7 repelling beads joined by 11 springs

Classical beads a to g move in three dimensions. Each of the springs ab, af, bc, bf, cd, ce, cg, de, dg, ef, eg has the energy r²/2, and each of the 21 pairs of beads adds 1/r², r being their distance. Springs can cross. Enclose the lowest energy E₀.

Bounds are rounded outwards (lower ones down, upper ones up), the best c down, and energies in other dimensions up. Gaps come from the printed bounds.

For any w > 0, 1/r² ≥ m(w) − wr²/2 with m = √(2w), and equality at w = 2/r⁴. Giving each pair a weight w leaves Σ m(w) plus a quadratic form in the positions, with the matrix Ω = L − L(w), where L is the springs' graph Laplacian and L(w) that of the weights. So Ω ⪰ 0 proves E₀ ≥ Σ m(w).

Equal weights. The degrees are 2, 3, 4, 3, 4, 3, 3, and det(λ − L) = λ(λ − 4)(λ² − 9λ + 19)(λ³ − 9λ² + 23λ − 14). Its lowest nonzero root, 0.8851, must cover the eigenvalue 7w of L(w), so w = 0.1264 (rounded down) and E₀ ≥ 10.55.

Paths. There are 11, 8, 2 pairs at graph distances D = 1, 2, 3. Try w = c/D⁴. By Cauchy–Schwarz a pair's r² is at most D times the sum of r² along a shortest path, so it loads each spring there by c/D³, shared equally among such paths. The loads, divided by c, are
bc ef: 1 + 4/8 + 1/27 = 1.537
ab af: 1 + 1/8 + 1/27 = 1.162
cd cg de eg: 1 + 1/8 + (1/2)/27 = 1.1435
bf ce: 1 + 1/8 = 1.125
dg: 1
Loads up to 1 keep Ω ⪰ 0, so c ≈ 0.6506. The unrounded c gives m ≈ 1.1407, 0.2852, 0.1267 and E₀ ≥ 15.08. Testing Ω directly allows c = 0.7553, for 16.25.

Free weights. E is convex in the Gram matrix of the beads, so its minimum in 6 dimensions is easy to find, and its unrounded distances give the best w, here rounded down.
pairs | D | r | w | m
ab af | 1 | 1.240 | 0.844 | 1.29923
bc ef | 1 | 1.394 | 0.529 | 1.02859
bf | 1 | 1.234 | 0.861 | 1.31225
cd cg de eg | 1 | 1.243 | 0.837 | 1.29383
ce | 1 | 1.202 | 0.959 | 1.38492
dg | 1 | 1.161 | 1.1 | 1.48324
ac ae | 2 | 2.542 | 0.0479 | 0.30952
bd bg df fg | 2 | 2.465 | 0.0542 | 0.32924
be cf | 2 | 1.851 | 0.17 | 0.58310
ad ag | 3 | 3.440 | 0.0142 | 0.16852
Ω has the diagonal 0.188, 0.488, 0.62, 0.103, 0.62, 0.488, 0.103, and exact elimination finds only the positive pivots 0.188, 0.358, 0.09, 0.004, 0.02, 0.001. So E₀ ≥ 17.4506. Weights of 14 digits (<0.01 s) give 17.459298, and with the best of 150 descents in 3D,
17.459298 ≤ E₀ ≤ 17.459299.

Relative to the upper bound, the gap is 40% with equal weights, 14% with paths, 6.9% with the best c and under 0.0001% with free weights. The relaxed optimum spans 3 dimensions (numerically), with Σx² = 10.0, 1.48, 0.674 along its principal axes. The best energies found in 1D (22.9533) and in 2D (17.8519) obey the same bound.